The Ising ferromagnet in a field on a three-dimensional net with coordination 3 and 5, from its Lee–Yang zeros

The infinite net has sites A, B, C and D in each cell (r₁,r₂,r₃). The bonds are A–B(0,−1,0), A–C, A–C(0,0,−1), B–D, B–D(0,0,−1), C–C(1,0,0), C–D, D–D(1,0,0) and their translates, where a bare letter means cell 0. Relative to all spins up, each bond of unlike spins has weight u = e^(−2βJ) = 2/3, and each down spin z = e^(−2βh) = 1/2. Bound p = lim (ln Z)/N per site.

Bounds, including that on the zeros' angle, are rounded outwards (lower ones down, upper ones up). Gaps come from the printed numbers.

By Lee and Yang all zeros lie at z = e^(iθ), so p is the mean of g(x) = ½ ln(1/4 + (1/2)x) over x = 2 − 2cos θ in [0, 4], and g's derivatives alternate in sign. The cluster expansion p = Σ bₖzᵏ gives cₖ = ⟨cos kθ⟩ = −k bₖ, and then ⟨x⟩ = 2 − 2c₁, ⟨x²⟩ = 6 − 8c₁ + 2c₂, and so on.

A cell has two sites of coordination 3 and two sites of coordination 5, eight bonds, no triangles and one four-ring. Expanding the density of down spins on Weitz's tree of self-avoiding walks gives, per cell of four sites:
4b₁ = 2u³ + 2u⁵, so c₁ = −52/243
4b₂ = u⁴ + 2u⁶ − u⁸ − 4u¹⁰, so c₂ ≈ −0.1324
4b₃ = 4u⁷ + (2/3)u⁹ − 16u¹¹ + (38/3)u¹⁵, so c₃ ≈ −0.07155
4b₄ = (7/2)u⁸ + 16u¹⁰ − 53u¹² − 22u¹⁴ + (193/2)u¹⁶ + 6u¹⁸ − 48u²⁰, so c₄ ≈ −0.06672
4b₅ = 2u⁹ + 40u¹¹ − 72u¹³ − (1288/5)u¹⁵ + 494u¹⁷ + 192u¹⁹ − 560u²¹ − 38u²³ + (1002/5)u²⁵, so c₅ ≈ −0.04565
4b₆ = u¹⁰ + (172/3)u¹² + 54u¹⁴ − 1100u¹⁶ + (3524/3)u¹⁸ + 2589u²⁰ − 3932u²² − (4153/3)u²⁴ + 3239u²⁶ + 190u²⁸ − (2668/3)u³⁰, so c₆ ≈ −0.02740
The next cₖ are about −0.0111, 0.000563, 0.0115, 0.0164.

For k = 0, 1, …, the moments mₖ = ⟨xᵏ⟩ begin 1, 590/243, 439750/59049, then about 24.9745, 87.5660, 315.306. The means of (4 − x)xᵏ begin 382/243, 133730/59049, then about 4.81434, 12.3319, 34.9586. These means, and the rules and series below, use the unrounded cₖ.

A Gauss, Radau or Lobatto rule replaces the spectrum by a few weighted nodes with the same moments up to order K, fixing none, one or both ends of x's range as nodes. The others are the roots of a polynomial that is orthogonal under the weight which vanishes at those ends. The rule integrates a Hermite interpolant of g, whose remainder has one sign, so rules with a node at 0 give lower bounds and the others upper bounds.
K = 1: Lobatto gives (191/486) g(0) + (295/486) g(4) ≈ −0.2724 + 0.2461, so p ≥ −0.027.
   Gauss gives g(590/243), so p ≤ 0.191.
K = 2: Radau gives 0.2084 g(0) + 0.7916 g(3.067) ≈ −0.1445 + 0.2290, so p ≥ 0.084.
   Radau gives 0.614225 g(1.44065) + 0.3858 g(4) ≈ −0.0093 + 0.1564, so p ≤ 0.148.
K = 3: Lobatto gives 0.1267 g(0) + 0.5684 g(2.126) + 0.3049 g(4) ≈ −0.088 + 0.077 + 0.124, so p ≥ 0.113.
   Gauss, from the roots of 2775303x² − 12324960x + 9256550, gives 0.4178 g(0.9575) + 0.5822 g(3.483) ≈ −0.066 + 0.201, so p ≤ 0.135.
K = 4: Radau, from the roots of x² − 5.1420x + 5.4856, gives 0.08169 g(0) + 0.42755 g(1.5106) + 0.4908 g(3.631) ≈ −0.0566 + 0.0011 + 0.1780, so p ≥ 0.1225.
   Radau, from the roots of x² − 3.47764x + 1.94755, gives 0.30679 g(0.70154) + 0.45761 g(2.7761) + 0.2356 g(4) ≈ −0.07816 + 0.11292 + 0.09553, so p ≤ 0.1303.

Gaps are relative to the last row's midpoint, p ≈ 0.128, and K = 9 is skipped.
K | p ≥ | p ≤ | gap/p
5 | 0.1258 | 0.1289 | 2.4%
6 | 0.1271 | 0.1283 | 0.94%
7 | 0.12759 | 0.12807 | 0.38%
8 | 0.12779 | 0.12799 | 0.16%
10 | 0.127905 | 0.127938 | 0.026%
These rules and 10 exact moments took 2 s. Up to K = 1 the lower rules don't beat the trivial p ≥ 0. The cluster expansion begins with about 0.1070 + 0.01655 + 0.002981 + 0.001042 ≈ 0.1276. Over a range of z, K = 8 gives:
z | p ≥ | p ≤
1/10 | 0.022086 | 0.022087
1/4 | 0.058081 | 0.058083
1/2 | 0.12779 | 0.12799
3/4 | 0.2120 | 0.2167
9/10 | 0.263 | 0.283

The magnetization is M = ⟨(3/4)/(1/4 + (1/2)x)⟩. That function's derivatives have the opposite signs, so the K = 10 rules swap sides and give 0.68965 ≤ M ≤ 0.69032. The lowest node of the upper rule for p, x = 0.282, proves that zeros come within 0.538 radians of z = 1.